Raising a lower bound with batches of operators: two C–H σ bonds and one Ge–C σ bond of methylgermane with its C–Ge bond stretched to 3.95 Å

Methylgermane (CH₆Ge, SMILES C[GeH3]), with its C–Ge bond stretched from 1.96 to 3.95 Å. Bond lengths in Å: C–H3, C–H5 1.09. We keep 6 electrons in 6 atom-centred combinations of RHF/def2-SVP orbitals, and freeze the other 38. They are 1 = sp(C→H5), 2 = s(H5), 3 = sp(C→H3), 4 = s(H3), 5 = sp(C→Ge), 6 = sp(Ge→C).

Let a_p and b_p remove an up and a down electron from orbital p, and E_pq = a_p†a_q + b_p†b_q. Then H = Σ h_pq E_pq + ½ Σ (pq|rs) (E_pq E_rs − δ_qr E_ps) is defined by these rounded integrals, with h_pq = h_qp and (pq|rs) = (qp|rs) = (rs|pq). Any others are set to zero. That can drop small repulsion integrals, apart from their mean field, which we add to h. With that and the rounding, this H is only a model of the active space. Energies are in millihartree.
h11 = −2622, h22 = −1998, h33 = −2622, h44 = −1998, h55 = −2338, h66 = −1133, h12 = −401, h13 = −137, h14 = −73, h15 = −19, h16 = 2, h23 = −73, h24 = −26, h25 = 10, h26 = −1, h34 = −400, h35 = −19, h36 = 2, h45 = 10, h46 = −1, h56 = −6
(11|11) = 799, (11|22) = 499, (11|33) = 635, (11|44) = 373, (11|55) = 554, (11|66) = 164, (22|22) = 802, (22|33) = 373, (22|44) = 266, (22|55) = 348, (22|66) = 140, (33|33) = 799, (33|44) = 498, (33|55) = 553, (33|66) = 164, (44|44) = 802, (44|55) = 348, (44|66) = 140, (55|55) = 560, (55|66) = 190, (66|66) = 382
(12|12) = 16, (13|13) = 62, (14|14) = 6, (15|15) = 54, (23|23) = 6, (25|25) = 7, (34|34) = 16, (35|35) = 54, (45|45) = 7, (56|56) = 5
(11|12) = 8, (11|13) = 26, (11|14) = 21, (11|15) = 6, (11|23) = 5, (11|24) = −6, (11|25) = −2, (11|26) = −3, (11|34) = −20, (11|35) = −24, (11|45) = 13, (11|46) = −2, (11|56) = −17, (22|12) = 28, (22|13) = 23, (22|14) = 13, (22|15) = −2, (22|16) = 2, (22|23) = −20, (22|24) = −8, (22|25) = −29, (22|26) = −7, (22|34) = −6, (22|35) = −21, (22|45) = 4, (22|56) = −3, (33|12) = −20, (33|13) = 26, (33|14) = 5, (33|15) = −24, (33|23) = 21, (33|24) = −6, (33|25) = 13, (33|26) = −2, (33|34) = 8, (33|35) = 6, (33|45) = −2, (33|46) = −3, (33|56) = −17, (44|12) = −6, (44|13) = 23, (44|14) = −20, (44|15) = −21, (44|23) = 13, (44|24) = −8, (44|25) = 4, (44|34) = 28, (44|35) = −2, (44|36) = 2, (44|45) = −29, (44|46) = −7, (44|56) = −3, (55|12) = −11, (55|13) = −4, (55|14) = 14, (55|15) = 18, (55|23) = 14, (55|24) = −4, (55|25) = 12, (55|34) = −11, (55|35) = 18, (55|45) = 12, (55|56) = −9, (66|13) = −4, (66|14) = 2, (66|15) = 8, (66|23) = 2, (66|25) = 6, (66|35) = 8, (66|45) = 5
(12|13) = 6, (12|23) = −3, (12|25) = −4, (12|35) = −5, (13|14) = −6, (13|15) = −9, (13|23) = −6, (13|25) = −5, (13|34) = 6, (13|35) = −9, (13|45) = −5, (14|15) = 6, (14|34) = −3, (14|35) = −3, (14|45) = 2, (15|16) = −4, (15|23) = −3, (15|34) = −5, (15|35) = 14, (15|36) = −2, (15|45) = 6, (16|35) = −2, (23|25) = 2, (23|35) = 6, (25|35) = 6, (34|45) = −4, (35|36) = −4

E₀ is the lowest energy of this finite-basis H for 6 electrons with total spin 0. ⟨H⟩ is linear in the moments γ_pq = ⟨E_pq⟩ and Γ(pq|rs) = ⟨E_pq E_rs⟩ − δ_qr γ_ps, the spin-free one- and two-electron reduced density matrices (RDMs). As H is real, we can take the state to be real, with γ_pq = γ_qp and Γ(pq|rs) = Γ(rs|pq) = Γ(qp|sr). Minimizing ⟨H⟩ over all values of the moments that meet a chosen set of necessary conditions is a semidefinite program, and gives a lower bound (the variational 2-RDM method, or bootstrap).

Our operators are the excitations E_pq, the triplet excitations M_pq = √6 b_p†a_q, the singlet pairs S_pq = b_q a_p + b_p a_q, the triplet pairs T_pq = √6 a_q a_p, the hole pairs S† and T†, and c_p = √2 a_p and c†. The square roots only clear fractions. Averaging a state over all directions of its spin leaves γ and Γ unchanged, so we always do so, for trial states too. Then γ and Γ determine the averages of our operators' products, through ⟨a_p†a_q⟩ = γ_pq/2, ⟨a_p†b_r†b_s a_q⟩ = [2Γ(pq|rs) + Γ(ps|rq)]/6 and ⟨a_p†a_r†a_s a_q⟩ = [Γ(pq|rs) − Γ(ps|rq)]/6, and the same with a and b exchanged.

The N-representability conditions that we impose are:
- Sum rules, two for the number of electrons and one for the total spin: Σ γ_pp = 6, Σ_r Γ(pq|rr) = 5γ_pq and Σ_r Γ(pr|rq) = −γ_pq.
- The square O†O has ⟨O†O⟩ ≥ 0 for every real combination O of the operators in a chosen basis, so that their moment matrix ⟨A†B⟩ is positive semidefinite. It has a block for each type of operator, and the constant 1 counts as type E. Complete blocks give the P (S, T), Q (S†, T†) and G (E, M) conditions.

For a cubic operator O, the three-body terms cancel in the anticommutator {O†, O} = O†O + OO†, which we take as its square. So ⟨{O†, O}⟩ ≥ 0 is one more condition on the same moments (Erdahl). Cubic operators in the basis get blocks of their own, with entries ⟨{A†, B}⟩. The blocks Ec and Ma hold the products E_pq c_r (spin 1/2) and M_pq a_r (spin 3/2), and if complete they give the T2 condition. Sc and Ta hold S_pq c_r (spin 1/2) and T_pq a_r (spin 3/2), and give T1. Not all are independent, as S_pq c_r + S_qr c_p + S_rp c_q = 0.

This H is small enough to diagonalize, so we do that first. To make a trial state, we take the main kets of the exact lowest state, and optimize and round their amplitudes. This trial state, which we don't normalize, gives an upper bound. In its kets, pq creates the singlet pair a_p†b_q† + a_q†b_p†, and pp creates a_p†b_p†.
ψ = 100|11 34 56⟩ + 100|12 33 56⟩ + 99|12 34 56⟩ + 87|11 33 56⟩ + 77|12 44 56⟩ + 77|22 34 56⟩ + 76|11 44 56⟩ + 76|22 33 56⟩ + 50|22 44 56⟩ + 35|12 34 55⟩ + 34|11 33 66⟩ + 33|11 34 66⟩ + 33|12 33 66⟩ + 31|11 34 55⟩ + 31|12 33 55⟩ + 29|12 34 66⟩ + 28|22 34 55⟩ + 27|12 44 55⟩ + 26|11 33 55⟩ + 26|11 44 55⟩ + 26|22 33 55⟩ + 21|11 44 66⟩ + 21|22 33 66⟩ + 20|22 44 55⟩ + 17|12 44 66⟩ + 17|22 34 66⟩ + 10|22 44 66⟩ − 9|11 26 33⟩ − 9|11 26 34⟩ − 9|11 33 46⟩ − 9|12 33 46⟩ − 7|11 26 44⟩ − 7|22 33 46⟩ + 6|11 36 44⟩ + 6|12 36 44⟩ + 6|14 25 36⟩ + 6|16 22 33⟩ + 6|16 22 34⟩ + 6|16 23 45⟩ + 5|11 35 46⟩ + 5|15 26 33⟩ + 4|15 26 44⟩ + 4|16 22 44⟩ + 4|22 35 46⟩ + 4|22 36 44⟩ − 3|11 22 56⟩ − 3|11 46 55⟩ − 3|12 46 55⟩ − 3|13 22 56⟩ − 3|13 44 56⟩ − 3|14 22 56⟩ − 3|22 46 55⟩ − 3|23 44 56⟩ − 3|26 33 55⟩ − 3|26 34 55⟩ − 3|26 44 55⟩ − 3|33 44 56⟩ − 2|13 24 56⟩ − |11 25 34⟩ − |12 33 45⟩ + |12 45 66⟩ − |12 55 66⟩ + |25 34 66⟩ − |34 55 66⟩
Its energy is U ≈ −8972.437, and its correlation energy, counted from the determinant of its most occupied natural orbitals, is 108. The orbitals hold 1.11, 0.90, 1.11, 0.90, 1.01 and 0.99 electrons, each rounded separately. By the gap we mean U minus the lower bound, and by a gain or loss a rise or fall of the lower bound. We also use E₀ to judge our progress and decide when to stop.

We start with every linear and quadratic operator in the basis. The bound is then −8979.28.

For a large molecule, one solve for each operator is too slow, so here we add batches of up to 8. A candidate is an operator or small group that would give its block a negative eigenvalue at the minimizer, and its square is that of the lowest eigenvector. In each round we shortlist up to 80 candidates, by cheap estimates that use ψ. Choices are made before rounding, and ties or very near ties are broken arbitrarily. Gains, losses and computed bounds follow from the rounded gaps, so a very small gain or loss shows as zero. Moments, matrix entries, weights and other diagnostics are each rounded from unrounded values, so they can disagree in the last digits, or show as zero when small. Numbers are computed in floating point unless they are called proved. Proved bounds are rounded outwards, and the windows between them come from the printed numbers, as do percentages. By the minimizer we mean the optimal moments, taken near their analytic centre if they aren't unique.

If a square averages to −v at the minimizer, forcing it up to zero should raise the bound by about kv²/2, where k is its stiffness. A new operator often gains more than that, since it allows other squares too. One extra solve gives the stiffness of every square: 1/k = gᵀ(∇²Φ)⁻¹g, where g is the gradient of that average with respect to the independent moments, and Φ = −μ Σ log det is the interior-point solver's barrier, summed over the blocks and scalar inequalities, at the central path's point with μ = gap/200.

Candidates can overlap, if they push the minimizer the same way. With C_ij = g_iᵀ(∇²Φ)⁻¹g_j, the overlap of two is C_ij/√(C_ii C_jj), and a batch's joint estimate is the maximum of w·v − wᵀCw/2 over weights w ≥ 0. We fill batches in several ways: by violation per operator, by estimate per operator, by whatever adds most to the joint estimate per operator, and by estimate within each of the two most promising blocks, if that gives a full batch that is new. To offset the factors √6, we divide the violations in blocks Ma and Ta by 1.5 before comparing them. We then solve again for each batch and keep the best. The gains of single candidates and pairs are shown only for comparison, and the pairs are mostly those with the lowest and highest overlaps.

The dual solution is a certificate: it writes ⟨H⟩ as the bound plus nonnegative terms, such as weighted squares. A term's slack is its value in ψ, so the slacks add up to the gap and show where the bound, or ψ, falls short. In a tight certificate, an operator's square can therefore have a large weight only if the operator nearly annihilates ψ. A certificate's split into squares isn't unique, so squares that we quote in different places can come from different splits.

Round 1. The gap is 6.84.
Slack in each block or other part of the certificate, leaving out any that rounds to zero: E 3.4, M 1.2, S 0.6, S† 1.0, T 0.5, T† 0.1.
The candidates in any of the batches:
add | lowest eigenvector of the enlarged matrix | eigenvalue −v | eigenvector's square in ψ | k | kv²/2 | gain
M11a2, M52a5 | M11a2 + 0.05 M52a5 | −0.0046 | 0.0082 | 9100 | 0.10 | 0.13
M11a6, M33a6, M55a6 | M55a6 − 0.08 M11a6 − 0.08 M33a6 | −0.023 | 0.0038 | 1700 | 0.45 | 0.79
M33a4, M53a6, M54a5 | 0.9 M33a4 − 0.5 M53a6 + 0.2 M54a5 | −0.012 | 0.0091 | 4600 | 0.33 | 0.39
S15c2, S25c1 | 0.8 S15c2 − 0.6 S25c1 | −0.016 | 0.0040 | 1700 | 0.22 | 0.34
S46c5, S66c3 | 0.8 S66c3 + 0.6 S46c5 | −0.0094 | 0.0089 | 2100 | 0.09 | 0.11
S66c5 | S66c5 | −0.0010 | 0.00035 | 7100 | <0.01 | 0.01
Some pairs of them:
one | other | overlap | gain from both
M11a2, M52a5 | S66c5 | 0.08 | 0.13
M11a6, M33a6, M55a6 | S15c2, S25c1 | 0.66 | 0.80
M33a4, M53a6, M54a5 | S46c5, S66c3 | 0.70 | 0.39
S46c5, S66c3 | S66c5 | −0.29 | 0.14
The batches:
filled by | candidates | sum of estimates | joint estimate | gain
most violated | S15c2, S25c1; M11a6, M33a6, M55a6; S46c5, S66c3; S66c5 | 0.76 | 0.55 | 0.85
highest estimates | M11a6, M33a6, M55a6; S15c2, S25c1; M33a4, M53a6, M54a5 | 1.00 | 0.65 | 0.89
best joint estimate | M11a6, M33a6, M55a6; M33a4, M53a6, M54a5; S15c2, S25c1 | 1.00 | 0.65 | 0.89
block Ma only | M11a6, M33a6, M55a6; M33a4, M53a6, M54a5; M11a2, M52a5 | 0.88 | 0.64 | 0.91
We keep M11a2, M11a6, M33a4, M33a6, M52a5, M53a6, M54a5 and M55a6.

Round 2. The gap is 5.93.
Terms with most slack, taking at most one from each block: the square of E24 + 0.99 E13 − 0.91 E42 − 0.91 E31 + … with weight 25 has 0.7; the square of M33 + 0.97 M44 + 0.52 M55 + 0.51 M66 + … with weight 62 has 0.5; the square of S34† + 0.93 S12† + 0.82 S33† + 0.78 S11† + … with weight 24 has 0.39.
The candidates in any of the batches:
add | eigenvector | −v | in ψ | k | kv²/2 | gain
M21a2 | 0.9 M55a6 + 0.4 M21a2 − 0.1 M53a6 − 0.08 M11a6 + … | −0.0012 | 0.0031 | 19000 | 0.01 | 0.04
M22a6 | 0.7 M11a6 + 0.7 M22a6 − 0.1 M55a6 + 0.1 M11a2 + … | −0.0041 | 0.0027 | 5000 | 0.04 | 0.33
M25a6 | 0.8 M55a6 + 0.6 M25a6 − 0.2 M33a4 − 0.1 M11a2 + … | −0.0063 | 0.0059 | 2400 | 0.05 | 0.11
M44a6 | 0.7 M33a6 + 0.7 M44a6 + 0.3 M55a6 + 0.06 M53a6 + … | −0.0032 | 0.0022 | 41000 | 0.21 | 0.33
M45a6 | 0.7 M55a6 + 0.6 M45a6 − 0.4 M11a2 − 0.09 M53a6 + … | −0.0068 | 0.0068 | 2600 | 0.06 | 0.13
M51a6 | 0.7 M11a2 − 0.5 M51a6 − 0.4 M55a6 + 0.2 M52a5 + … | −0.0071 | 0.0083 | 2900 | 0.07 | 0.13
M61a2 | 0.8 M61a2 − 0.5 M11a2 + 0.2 M55a6 − 0.04 M53a6 + … | −0.0044 | 0.0044 | 3700 | 0.04 | 0.07
M63a4 | 0.8 M63a4 − 0.6 M33a4 + 0.2 M53a6 − 0.1 M54a5 + … | −0.0043 | 0.0051 | 2900 | 0.03 | 0.06
M63a6 | 0.7 M33a4 − 0.6 M55a6 − 0.3 M53a6 − 0.023 M63a6 + … | −0.0012 | 0.0053 | 23000 | 0.02 | 0.05
M65a6 | 0.7 M33a4 + 0.6 M11a2 + 0.3 M65a6 − 0.2 M53a6 + … | −0.0023 | 0.0052 | 17000 | 0.04 | 0.10
S26c5, S66c1 | 0.8 S66c1 + 0.6 S26c5 | −0.0070 | 0.0088 | 1500 | 0.04 | 0.04
T12a5, T34a5 | 0.8 T34a5 + 0.6 T12a5 | −0.0024 | 0.00046 | 27000 | 0.08 | 0.16
Some pairs of them:
one | other | overlap | gain from both
M22a6 | M63a4 | −0.22 | 0.37
M44a6 | T12a5, T34a5 | 0.51 | 0.35
M51a6 | S26c5, S66c1 | 0.72 | 0.13
M63a6 | S26c5, S66c1 | −0.06 | 0.09
The batches:
filled by | candidates | sum of estimates | joint estimate | gain
most violated | M51a6; M45a6; M25a6; S26c5, S66c1; M61a2; M63a4; M22a6 | 0.33 | 0.27 | 0.66
highest estimates | M44a6; M51a6; M45a6; M25a6; M65a6; M22a6; T12a5, T34a5 | 0.55 | 0.47 | 0.62
best joint estimate | M44a6; M45a6; M51a6; M25a6; M63a6; M21a2; M61a2; M63a4 | 0.49 | 0.51 | 0.79
block Ma only | M44a6; M51a6; M45a6; M25a6; M65a6; M22a6; M61a2; M63a4 | 0.54 | 0.50 | 0.73
We keep M21a2, M25a6, M44a6, M45a6, M51a6, M61a2, M63a4 and M63a6.

Round 3. The gap is 5.14.
The candidates in any of the batches:
add | eigenvector | −v | in ψ | k | kv²/2 | gain
M14a5 | 0.8 M63a4 + 0.4 M33a4 + 0.2 M61a2 − 0.06 M14a5 + … | −0.0040 | 0.0073 | 6100 | 0.05 | 0.08
M21a4, M51a2, M62a5 | 0.8 M51a2 − 0.4 M11a2 + 0.4 M51a6 − 0.2 M45a6 + … | −0.0079 | 0.0061 | 2500 | 0.08 | 0.13
M23a5 | 0.8 M63a4 + 0.4 M33a4 + 0.3 M61a2 + 0.06 M23a5 + … | −0.0033 | 0.0063 | 7600 | 0.04 | 0.07
M23a6 | 0.5 M53a6 − 0.4 M33a4 − 0.4 M51a6 − 0.05 M23a6 + … | −0.0033 | 0.0082 | 6600 | 0.04 | 0.07
M32a5 | 0.8 M61a2 + 0.4 M11a2 + 0.2 M63a4 − 0.06 M32a5 + … | −0.0039 | 0.0074 | 6000 | 0.05 | 0.07
M32a6 | 0.5 M45a6 − 0.5 M51a6 + 0.3 M53a6 − 0.06 M32a6 + … | −0.0038 | 0.0071 | 5100 | 0.04 | 0.06
M34a6 | 0.5 M53a6 − 0.5 M45a6 − 0.4 M33a4 + 0.06 M34a6 + … | −0.0025 | 0.0090 | 5600 | 0.02 | 0.03
M41a5 | 0.8 M61a2 + 0.4 M11a2 + 0.3 M63a4 + 0.06 M41a5 + … | −0.0032 | 0.0063 | 7500 | 0.04 | 0.07
M41a6 | 0.5 M51a6 − 0.4 M11a2 − 0.4 M45a6 − 0.06 M41a6 + … | −0.0039 | 0.0078 | 5800 | 0.04 | 0.08
M51a2 | 0.5 M51a2 + 0.5 M51a6 − 0.4 M11a2 − 0.3 M45a6 + … | −0.0047 | 0.0068 | 2500 | 0.03 | 0.05
M51a3 | 0.7 M33a6 + 0.6 M44a6 + 0.2 M53a6 − 0.04 M51a3 + … | −0.0024 | 0.0052 | 25000 | 0.07 | 0.17
M52a4 | 0.7 M33a6 + 0.6 M44a6 − 0.2 M63a4 − 0.04 M52a4 + … | −0.0021 | 0.0046 | 29000 | 0.06 | 0.15
M53a4 | 0.7 M53a4 − 0.6 M63a4 − 0.3 M25a6 − 0.2 M55a6 + … | −0.0052 | 0.0031 | 1200 | 0.02 | 0.03
M65a6 | 0.6 M55a6 + 0.5 M65a6 + 0.4 M11a2 + 0.3 M33a4 + … | −0.0044 | 0.0049 | 3300 | 0.03 | 0.06
S13c5, S55c3, S55c6, S66c5 | 0.8 S66c5 + 0.6 S55c6 + 0.1 S55c3 + 0.08 S13c5 | −0.0037 | 0.015 | 760 | 0.01 | 0.01
S44c6, S46c5, S55c4, S66c3 | 0.8 S66c3 + 0.6 S46c5 − 0.07 S55c4 + 0.05 S44c6 | −0.0037 | 0.0058 | 2600 | 0.02 | 0.02
Some pairs of them:
one | other | overlap | gain from both
M14a5 | M23a5 | 0.91 | 0.09
M21a4, M51a2, M62a5 | M53a4 | −0.14 | 0.24
M32a6 | M41a6 | 0.92 | 0.10
M51a2 | M51a3 | 0.24 | 0.20
The batches:
filled by | candidates | sum of estimates | joint estimate | gain
most violated | M53a4; M51a2; M65a6; M14a5; M41a6; M32a5; M32a6; M23a6 | 0.30 | 0.13 | 0.48
highest estimates | M51a3; M52a4; M14a5; M32a5; M41a6; M23a5; M41a5; M23a6 | 0.39 | 0.12 | 0.46
best joint estimate | M51a3; M65a6; M41a6; M21a4, M51a2, M62a5; M53a4; M34a6 | 0.26 | 0.18 | 0.51
block Sc only | S44c6, S46c5, S55c4, S66c3; S13c5, S55c3, S55c6, S66c5 | 0.03 | 0.02 | 0.05
We keep M21a4, M34a6, M41a6, M51a2, M51a3, M53a4, M62a5 and M65a6.

Round 4. The gap is 4.63.
The candidates in any of the batches:
add | eigenvector | −v | in ψ | k | kv²/2 | gain
M12a5 | 0.5 M11a2 − 0.4 M51a2 − 0.4 M21a2 + 0.07 M12a5 + … | −0.0023 | 0.0037 | 15000 | 0.04 | 0.06
M12a6 | 0.5 M51a6 − 0.4 M51a2 − 0.4 M25a6 + 0.07 M12a6 + … | −0.0030 | 0.0078 | 4400 | 0.02 | 0.03
M14a6 | 0.7 M53a6 − 0.4 M33a4 − 0.3 M51a6 + 0.05 M14a6 + … | −0.0035 | 0.0089 | 5700 | 0.03 | 0.05
M15a6, M23a6 | 0.6 M53a6 − 0.5 M15a6 − 0.4 M51a6 − 0.3 M33a4 + … | −0.0084 | 0.012 | 2300 | 0.08 | 0.12
M21a5 | 0.5 M51a2 − 0.5 M11a2 + 0.5 M21a2 + 0.07 M21a5 + … | −0.0020 | 0.0041 | 14000 | 0.03 | 0.05
M21a6 | 0.5 M51a6 − 0.4 M25a6 − 0.3 M51a2 − 0.07 M21a6 + … | −0.0031 | 0.0084 | 4100 | 0.02 | 0.03
M22a3, M31a4, M32a3, M43a4 | 0.5 M43a4 − 0.5 M11a2 + 0.3 M31a4 − 0.3 M21a4 + … | −0.0065 | 0.0067 | 4700 | 0.10 | 0.23
M23a6 | 0.7 M53a6 − 0.4 M33a4 − 0.3 M51a6 − 0.05 M23a6 + … | −0.0037 | 0.0095 | 6300 | 0.04 | 0.06
M31a4 | 0.6 M51a2 + 0.5 M63a4 − 0.4 M11a2 − 0.04 M31a4 + … | −0.0017 | 0.0061 | 21000 | 0.03 | 0.07
M32a3 | 0.7 M51a2 − 0.5 M11a2 + 0.4 M63a4 − 0.03 M32a3 + … | −0.0017 | 0.0058 | 21000 | 0.03 | 0.07
M35a6 | 0.6 M35a6 − 0.4 M51a6 + 0.4 M45a6 + 0.3 M11a2 + … | −0.0033 | 0.0070 | 2600 | 0.01 | 0.03
M41a3 | 0.6 M51a2 + 0.5 M63a4 − 0.4 M11a2 + 0.04 M41a3 + … | −0.0019 | 0.0058 | 21000 | 0.04 | 0.08
M42a3 | 0.7 M53a4 − 0.5 M33a4 − 0.2 M11a2 + 0.05 M42a3 + … | −0.0023 | 0.0054 | 11000 | 0.03 | 0.05
M42a4 | 0.6 M51a2 − 0.4 M11a2 + 0.4 M63a4 + 0.03 M42a4 + … | −0.0017 | 0.0059 | 21000 | 0.03 | 0.07
M52a6 | 0.6 M53a6 − 0.5 M55a6 − 0.4 M52a6 − 0.3 M62a5 + … | −0.0029 | 0.011 | 2600 | 0.01 | 0.02
M64a5 | 0.6 M53a4 − 0.5 M64a5 − 0.5 M61a2 − 0.2 M33a4 + … | −0.0032 | 0.0034 | 3500 | 0.02 | 0.04
T12a6, T14a6, T23a6, T25a6 | 0.9 T12a6 − 0.5 T25a6 − 0.2 T14a6 + 0.2 T23a6 | −0.0019 | 0.0036 | 7100 | 0.01 | 0.02
T13a4, T14a5, T23a5, T34a5 | 0.9 T34a5 − 0.5 T13a4 − 0.2 T23a5 + 0.2 T14a5 | −0.0019 | 0.0036 | 7100 | 0.01 | 0.02
Some pairs of them:
one | other | overlap | gain from both
M12a5 | M64a5 | −0.10 | 0.12
M12a6 | M42a4 | 0.05 | 0.10
M32a3 | M42a4 | 0.97 | 0.08
T12a6, T14a6, T23a6, T25a6 | T13a4, T14a5, T23a5, T34a5 | 1.00 | 0.02
The batches:
filled by | candidates | sum of estimates | joint estimate | gain
most violated | M15a6, M23a6; M14a6; M35a6; M64a5; M21a6; M12a6; M52a6 | 0.19 | 0.11 | 0.34
highest estimates | M23a6; M12a5; M41a3; M14a6; M32a3; M42a4; M21a5; M31a4 | 0.27 | 0.10 | 0.34
best joint estimate | M23a6; M12a5; M42a3; M22a3, M31a4, M32a3, M43a4; M41a3 | 0.25 | 0.19 | 0.41
block Ta only | T12a6, T14a6, T23a6, T25a6; T13a4, T14a5, T23a5, T34a5 | 0.02 | 0.01 | 0.02
We keep M12a5, M22a3, M23a6, M31a4, M32a3, M41a3, M42a3 and M43a4.

Round 5. The gap is 4.22.
Terms with most slack: the square of E13 + 0.97 E44 − 0.96 E11 − 0.74 E42 + … with weight 33 has 0.5; the square of S12† + 0.89 S11† + 0.83 S55† + 0.57 S33† + … with weight 28 has 0.29.
The candidates in any of the batches:
add | eigenvector | −v | in ψ | k | kv²/2 | gain
M11a5 | 0.6 M21a2 − 0.3 M61a2 + 0.3 M51a2 − 0.05 M11a5 + … | −0.0027 | 0.0069 | 12000 | 0.04 | 0.07
M12a6 | 0.6 M51a6 − 0.5 M51a2 − 0.4 M21a2 + 0.07 M12a6 + … | −0.0033 | 0.0072 | 5500 | 0.03 | 0.04
M15a6 | 0.5 M15a6 − 0.5 M53a6 + 0.4 M51a6 − 0.3 M21a2 + … | −0.0052 | 0.011 | 2500 | 0.03 | 0.07
M21a5 | 0.6 M21a2 − 0.5 M61a2 + 0.3 M55a6 + 0.2 M21a5 + … | −0.0030 | 0.0053 | 5200 | 0.02 | 0.06
M21a6 | 0.6 M51a6 − 0.5 M21a2 − 0.4 M51a2 − 0.07 M21a6 + … | −0.0033 | 0.0074 | 5600 | 0.03 | 0.05
M22a5 | 0.6 M21a2 − 0.3 M61a2 + 0.3 M25a6 + 0.06 M22a5 + … | −0.0030 | 0.0072 | 11000 | 0.05 | 0.08
M32a5 | 0.6 M11a2 + 0.5 M61a2 − 0.3 M51a6 − 0.03 M32a5 + … | −0.0014 | 0.0041 | 25000 | 0.02 | 0.05
M33a5 | 0.5 M53a6 − 0.4 M33a4 + 0.4 M11a2 − 0.05 M33a5 + … | −0.0022 | 0.0040 | 14000 | 0.03 | 0.06
M34a5 | 0.7 M43a4 + 0.4 M53a4 − 0.3 M33a4 − 0.08 M34a5 + … | −0.0032 | 0.0050 | 13000 | 0.07 | 0.10
M35a6 | 0.6 M35a6 − 0.5 M51a6 − 0.3 M25a6 + 0.2 M45a6 + … | −0.0065 | 0.010 | 2100 | 0.04 | 0.07
M43a5 | 0.7 M43a4 − 0.4 M33a4 + 0.3 M53a4 + 0.09 M43a5 + … | −0.0037 | 0.0045 | 13000 | 0.09 | 0.13
M44a5 | 0.5 M53a6 − 0.4 M33a4 + 0.4 M11a2 + 0.06 M44a5 + … | −0.0025 | 0.0041 | 11000 | 0.03 | 0.07
M52a4 | 0.6 M61a2 − 0.5 M63a4 − 0.3 M31a4 − 0.1 M52a4 + … | −0.0032 | 0.0082 | 4200 | 0.02 | 0.04
M64a5 | 0.5 M53a4 − 0.5 M64a5 − 0.4 M61a2 − 0.2 M55a6 + … | −0.0034 | 0.0045 | 3900 | 0.02 | 0.04
Some pairs of them:
one | other | overlap | gain from both
M11a5 | M22a5 | 0.99 | 0.12
M15a6 | M22a5 | 0.08 | 0.14
M21a5 | M32a5 | −0.07 | 0.12
M33a5 | M44a5 | 0.99 | 0.10
The batches:
filled by | candidates | sum of estimates | joint estimate | gain
most violated | M35a6; M15a6; M43a5; M64a5; M21a6; M12a6; M52a4; M34a5 | 0.33 | 0.19 | 0.44
highest estimates | M43a5; M34a5; M22a5; M11a5; M35a6; M44a5; M15a6; M33a5 | 0.38 | 0.19 | 0.47
best joint estimate | M43a5; M35a6; M33a5; M52a4; M12a6; M15a6; M21a5; M32a5 | 0.28 | 0.22 | 0.55
We keep M12a6, M15a6, M21a5, M32a5, M33a5, M35a6, M43a5 and M52a4.

Round 6. The gap is 3.67.
Slack by part: E 1.20, M 0.28, S 0.37, S† 0.61, T 0.03, Ma 1.18.
The off-diagonal moments that lower the minimizer's energy most, relative to ψ, are Γ(15|53) = −0.014 (0.007 in ψ; coefficient 28 in ⟨H⟩, counting every term with this moment), Γ(13|13) = −0.014 (−0.007 in ψ; coefficient 62 in ⟨H⟩) and Γ(33|56) = 0.649 (0.636 in ψ; coefficient −34 in ⟨H⟩).
The candidates in any of the batches:
add | eigenvector | −v | in ψ | k | kv²/2 | gain
M11a3 | 0.5 M51a2 + 0.4 M63a4 − 0.3 M11a3 − 0.3 M22a3 + … | −0.0025 | 0.0072 | 6900 | 0.02 | 0.06
M11a4, M12a3, M21a3 | 0.5 M12a3 − 0.4 M61a2 − 0.3 M53a4 + 0.3 M21a3 + … | −0.0060 | 0.0057 | 2500 | 0.05 | 0.15
M11a5 | 0.4 M61a2 + 0.4 M12a5 + 0.3 M11a2 + 0.1 M11a5 + … | −0.0031 | 0.0059 | 6100 | 0.03 | 0.06
M13a6 | 0.5 M15a6 − 0.5 M55a6 + 0.4 M25a6 + 0.06 M13a6 + … | −0.0019 | 0.0048 | 7700 | 0.01 | 0.04
M21a3 | 0.5 M61a2 + 0.4 M51a6 + 0.3 M53a4 − 0.04 M21a3 + … | −0.0012 | 0.0068 | 26000 | 0.02 | 0.05
M22a5 | 0.4 M61a2 + 0.4 M12a5 + 0.3 M21a5 − 0.1 M22a5 + … | −0.0036 | 0.0063 | 4900 | 0.03 | 0.07
M34a5 | 0.5 M34a5 + 0.4 M43a5 + 0.4 M55a6 − 0.4 M63a4 + … | −0.0028 | 0.0038 | 2700 | 0.01 | 0.03
M41a2 | 0.6 M41a2 − 0.4 M51a6 + 0.3 M51a2 + 0.2 M31a4 + … | −0.0034 | 0.0072 | 2300 | 0.01 | 0.03
M41a4 | 0.4 M43a4 − 0.3 M42a3 + 0.3 M41a4 − 0.3 M21a2 + … | −0.0034 | 0.0070 | 6700 | 0.04 | 0.07
M43a6 | 0.5 M43a6 + 0.5 M34a6 − 0.3 M53a4 + 0.2 M43a4 + … | −0.0034 | 0.0051 | 2600 | 0.02 | 0.05
M51a5 | 0.6 M21a2 − 0.3 M43a4 + 0.3 M62a5 + 0.1 M51a5 + … | −0.0023 | 0.0042 | 11000 | 0.03 | 0.07
M52a6 | 0.5 M51a6 + 0.4 M52a6 + 0.4 M62a5 + 0.4 M55a6 + … | −0.0040 | 0.0079 | 1800 | 0.01 | 0.03
M53a5 | 0.5 M51a2 + 0.4 M63a4 − 0.3 M43a4 − 0.3 M53a5 + … | −0.0021 | 0.0061 | 9600 | 0.02 | 0.06
M61a5 | 0.6 M51a6 + 0.4 M61a5 − 0.3 M61a2 − 0.3 M51a2 + … | −0.0026 | 0.0052 | 5300 | 0.02 | 0.03
M63a5 | 0.5 M53a6 − 0.4 M51a6 + 0.3 M63a5 − 0.3 M63a4 + … | −0.0023 | 0.0074 | 6000 | 0.02 | 0.04
T12a4, T13a4, T23a5, T34a5 | 0.9 T34a5 + 0.3 T12a4 − 0.2 T13a4 − 0.04 T23a5 | −0.0017 | 0.0024 | 6200 | 0.01 | 0.02
T12a6, T14a6, T25a6, T35a6 | 0.9 T12a6 − 0.3 T35a6 − 0.2 T25a6 − 0.04 T14a6 | −0.0017 | 0.0024 | 6200 | 0.01 | 0.02
Some pairs of them:
one | other | overlap | gain from both
M11a3 | M53a5 | 0.99 | 0.06
M43a6 | M61a5 | −0.06 | 0.10
T12a4, T13a4, T23a5, T34a5 | T12a6, T14a6, T25a6, T35a6 | 1.00 | 0.02
The batches:
filled by | candidates | sum of estimates | joint estimate | gain
most violated | M52a6; M22a5; M41a2; M41a4; M43a6; M11a5; M34a5; M61a5 | 0.17 | 0.11 | 0.46
highest estimates | M41a4; M22a5; M11a5; M51a5; M53a5; M11a3; M21a3; M61a5 | 0.21 | 0.11 | 0.39
best joint estimate | M41a4; M22a5; M51a5; M63a5; M13a6; M11a4, M12a3, M21a3 | 0.18 | 0.15 | 0.51
block Ta only | T12a4, T13a4, T23a5, T34a5; T12a6, T14a6, T25a6, T35a6 | 0.02 | 0.01 | 0.02
We keep M11a4, M12a3, M13a6, M21a3, M22a5, M41a4, M51a5 and M63a5.

Round 7. The gap is 3.16.
Terms with most slack: the square of M43a4 − 0.94 M21a2 − 0.91 M51a2 + 0.88 M61a2 + … with weight 14 has 0.36; the square of E33 − 0.92 E22 + 0.81 E44 − 0.56 + … with weight 87 has 0.32.
The candidates in any of the batches:
add | eigenvector | −v | in ψ | k | kv²/2 | gain
M11a5 | 0.5 M22a5 + 0.4 M11a5 + 0.3 M12a3 + 0.3 M31a4 + … | −0.0027 | 0.0034 | 10000 | 0.04 | 0.06
M23a4 | 0.6 M23a4 − 0.4 M12a3 − 0.3 M63a4 − 0.2 M21a3 + … | −0.0039 | 0.0061 | 6100 | 0.05 | 0.07
M32a4 | 0.6 M51a2 − 0.4 M42a3 − 0.3 M32a4 + 0.3 M53a6 + … | −0.0028 | 0.0044 | 4200 | 0.02 | 0.03
M32a4, M41a2, M52a6 | 0.4 M41a2 + 0.3 M53a6 − 0.3 M12a5 − 0.3 M42a3 + … | −0.0062 | 0.0047 | 4400 | 0.08 | 0.15
M34a5 | 0.5 M34a5 + 0.5 M43a5 + 0.4 M12a5 + 0.4 M21a5 + … | −0.0039 | 0.0037 | 5400 | 0.04 | 0.08
M41a2 | 0.6 M41a2 − 0.3 M21a5 − 0.3 M61a2 + 0.3 M11a2 + … | −0.0035 | 0.0056 | 3500 | 0.02 | 0.04
M44a5 | 0.5 M44a5 + 0.4 M33a5 − 0.3 M12a3 − 0.3 M31a4 + … | −0.0028 | 0.0036 | 9400 | 0.04 | 0.06
M51a4 | 0.6 M33a4 − 0.3 M11a2 + 0.3 M21a2 + 0.03 M51a4 + … | −0.0010 | 0.0036 | 54000 | 0.03 | 0.06
M52a6 | 0.5 M53a6 − 0.4 M55a6 − 0.4 M52a6 − 0.3 M12a5 + … | −0.0028 | 0.0057 | 4200 | 0.02 | 0.03
M61a5 | 0.5 M51a6 + 0.4 M31a4 + 0.3 M61a5 + 0.3 M12a3 + … | −0.0022 | 0.0038 | 9600 | 0.02 | 0.05
M64a5 | 0.4 M53a4 − 0.4 M64a5 + 0.4 M15a6 − 0.4 M61a2 + … | −0.0028 | 0.0052 | 5400 | 0.02 | 0.03
Some pairs of them:
one | other | overlap | gain from both
M11a5 | M32a4 | 0.35 | 0.08
M11a5 | M44a5 | 0.93 | 0.06
M34a5 | M61a5 | −0.11 | 0.15
M51a4 | M52a6 | 0.11 | 0.08
The batches:
filled by | candidates | sum of estimates | joint estimate | gain
most violated | M34a5; M23a4; M41a2; M52a6; M44a5; M64a5; M32a4; M11a5 | 0.25 | 0.14 | 0.40
highest estimates | M23a4; M34a5; M44a5; M11a5; M32a4, M41a2, M52a6; M51a4 | 0.28 | 0.17 | 0.42
best joint estimate | M23a4; M34a5; M61a5; M44a5; M32a4, M41a2, M52a6; M64a5 | 0.25 | 0.19 | 0.46
We keep M23a4, M32a4, M34a5, M41a2, M44a5, M52a6, M61a5 and M64a5. To see why M44a5 and M33a5 go together, note that M44a5|12 34 56⟩ = −M33a5|12 34 56⟩. So this ket of ψ is annihilated by M44a5 + M33a5. Its square averages to 0.019 in ψ, against 1.7 for M44a5 alone. The new certificate has M44a5 in the square of M44a5 + 0.89 M33a5 − 0.63 M12a3 − 0.62 M21a2 + …, with weight 11.

Round 8. The gap is 2.699.
Off the diagonal, the energy is lowered most by γ13 = −0.0101 (−0.0116 in ψ; coefficient −274 in ⟨H⟩), Γ(35|53) = −0.602 (−0.595 in ψ; coefficient 54 in ⟨H⟩), Γ(13|13) = −0.012 (−0.007 in ψ; coefficient 62 in ⟨H⟩) and Γ(15|53) = −0.006 (0.007 in ψ; coefficient 28 in ⟨H⟩).
The candidates in any of the batches:
add | eigenvector | −v | in ψ | k | kv²/2 | gain
M11a3 | 0.4 M21a2 + 0.4 M51a2 − 0.3 M43a4 − 0.2 M11a3 + … | −0.00053 | 0.0043 | 43000 | 0.006 | 0.023
M12a4, M14a5, M51a4 | 0.5 M23a4 + 0.4 M33a4 + 0.3 M21a4 + 0.3 M12a4 + … | −0.0041 | 0.0053 | 7700 | 0.065 | 0.119
M14a5 | 0.5 M23a4 + 0.4 M33a4 − 0.3 M43a4 − 0.05 M14a5 + … | −0.0015 | 0.0030 | 15000 | 0.017 | 0.042
M31a5 | 0.6 M41a2 − 0.3 M42a3 − 0.3 M43a4 − 0.05 M31a5 + … | −0.0016 | 0.0041 | 17000 | 0.022 | 0.040
M31a6 | 0.5 M35a6 + 0.4 M45a6 − 0.3 M21a2 + 0.07 M31a6 + … | −0.0017 | 0.0044 | 8500 | 0.012 | 0.023
M42a5 | 0.6 M41a2 − 0.4 M42a3 + 0.3 M11a2 + 0.06 M42a5 + … | −0.0019 | 0.0040 | 16000 | 0.029 | 0.046
M51a4 | 0.5 M33a4 − 0.3 M41a2 + 0.3 M23a4 + 0.04 M51a4 + … | −0.0016 | 0.0041 | 16000 | 0.020 | 0.040
M52a3 | 0.4 M41a2 − 0.4 M33a4 + 0.3 M11a2 − 0.04 M52a3 + … | −0.0016 | 0.0042 | 19000 | 0.024 | 0.041
M54a6 | 0.3 M43a4 − 0.3 M53a4 − 0.3 M55a6 − 0.3 M54a6 + … | −0.0010 | 0.0032 | 12000 | 0.006 | 0.016
M61a3 | 0.4 M62a5 − 0.3 M51a2 − 0.3 M64a5 − 0.06 M61a3 + … | −0.0021 | 0.0056 | 8900 | 0.020 | 0.029
M62a4 | 0.4 M62a5 − 0.3 M12a3 − 0.3 M64a5 − 0.05 M62a4 + … | −0.0015 | 0.0046 | 9000 | 0.010 | 0.021
T12a5, T14a6, T23a6, T34a5 | 0.7 T12a5 + 0.7 T34a5 − 0.2 T14a6 + 0.2 T23a6 | −0.00059 | 0.0015 | 4800 | 0.001 | 0.001
T12a6, T14a5, T23a5, T34a6 | 0.7 T34a6 + 0.7 T12a6 − 0.2 T14a5 + 0.2 T23a5 | −0.00059 | 0.0015 | 4800 | 0.001 | 0.001
Some pairs of them:
one | other | overlap | gain from both
M54a6 | T12a5, T14a6, T23a6, T34a5 | −0.09 | 0.018
M61a3 | M62a4 | 0.92 | 0.042
T12a5, T14a6, T23a6, T34a5 | T12a6, T14a5, T23a5, T34a6 | 1.00 | 0.001
The batches:
filled by | candidates | sum of estimates | joint estimate | gain
most violated | M61a3; M42a5; M31a6; M51a4; M31a5; M52a3; M62a4; M14a5 | 0.154 | 0.064 | 0.238
highest estimates | M42a5; M52a3; M31a5; M12a4, M14a5, M51a4; M61a3; M31a6 | 0.172 | 0.084 | 0.263
best joint estimate | M42a5; M12a4, M14a5, M51a4; M31a6; M11a3; M61a3; M54a6 | 0.138 | 0.090 | 0.275
block Ta only | T12a5, T14a6, T23a6, T34a5; T12a6, T14a5, T23a5, T34a6 | 0.002 | 0.001 | 0.001
We keep M11a3, M12a4, M14a5, M31a6, M42a5, M51a4, M54a6 and M61a3. Note that M22a3|12 34 56⟩ = −M11a3|12 34 56⟩ and M22a3|13 24 56⟩ = M11a3|12 34 56⟩. In ψ, |12 34 56⟩ and |13 24 56⟩ have amplitudes 99 and −2, so they cancel in M22a3 + M11a3. Its square averages to 0.021 in ψ, against 1.7 for M22a3 alone.

With 64 operators added, the bound is −8974.861 and the gap is 2.424. We stop here to keep the program small.

To judge what completing one block would gain, we can add up kv²/2 over the negative eigenvectors that it would have at the last minimizer:
block | lowest eigenvalue | Σ kv²/2 | gain
Ec | −0.0078 | 2.7 | 1.512
Ma | −0.0037 | 0.17 | 0.334
Sc | −0.0085 | 1.0 | 0.918
Ta | −0.0013 | 0.007 | 0.005
Completing every cubic block would leave a gap of 0.907.

The sum-of-squares certificate for the conditions that we chose, rounded to rational numbers and verified in exact arithmetic, proves E₀ ≥ −8974.862. These are some of its main squares:
weight | operator | slack
98 | S34 − 0.67 S44 − 0.54 S33 + 0.12 S35 + … | 0.10
38 | M55a6 + 0.38 M43a5 + 0.38 M34a5 + 0.37 M12a5 + … | 0.15
28 | M11a2 − 0.57 M21a2 + 0.43 M61a2 − 0.42 M51a2 + … | 0.15
23 | M33a4 − 0.54 M43a4 + 0.32 M65a6 − 0.29 M53a4 + … | 0.10
20 | M61a2 + 0.57 M43a4 − 0.53 M51a2 + 0.39 M44a5 + … | 0.21
12 | M42a3 + 0.73 M62a5 + 0.7 M21a4 + 0.66 M32a4 + … | 0.14
The operator S34 − 0.9 S33 takes an electron from the antibonding combination of s(H3) and sp(C→H3), φ4 − 0.9φ3 (where φ_p is orbital p), which holds only 0.02 electrons. So its square averages to only 0.034 in ψ, against 1.2 for S34 alone.
Note that M43a5|12 33 56⟩ = −M34a5|12 44 56⟩. These kets have amplitudes 100 and 77 in ψ, so they cancel in M43a5 + 1.3 M34a5. Its square averages to 0.27 in ψ, against 1.2 for M43a5 alone.
Note that (M32a4)†|12 33 56⟩ = −(M42a3)†|12 44 56⟩. These kets have amplitudes 100 and 77 in ψ, so they cancel in the adjoint of M32a4 + 1.3 M42a3. Its square averages to 0.28 in ψ, against 1.2 for M32a4 alone.

With the trial state, we have proved −8974.862 ≤ E₀ ≤ −8972.437, a window of 2.425, or 2.2% of ψ's correlation energy. Our earlier diagonalization gave E₀ ≈ −8973.267, so the lower bound is off by 1.595 and the upper by 0.830.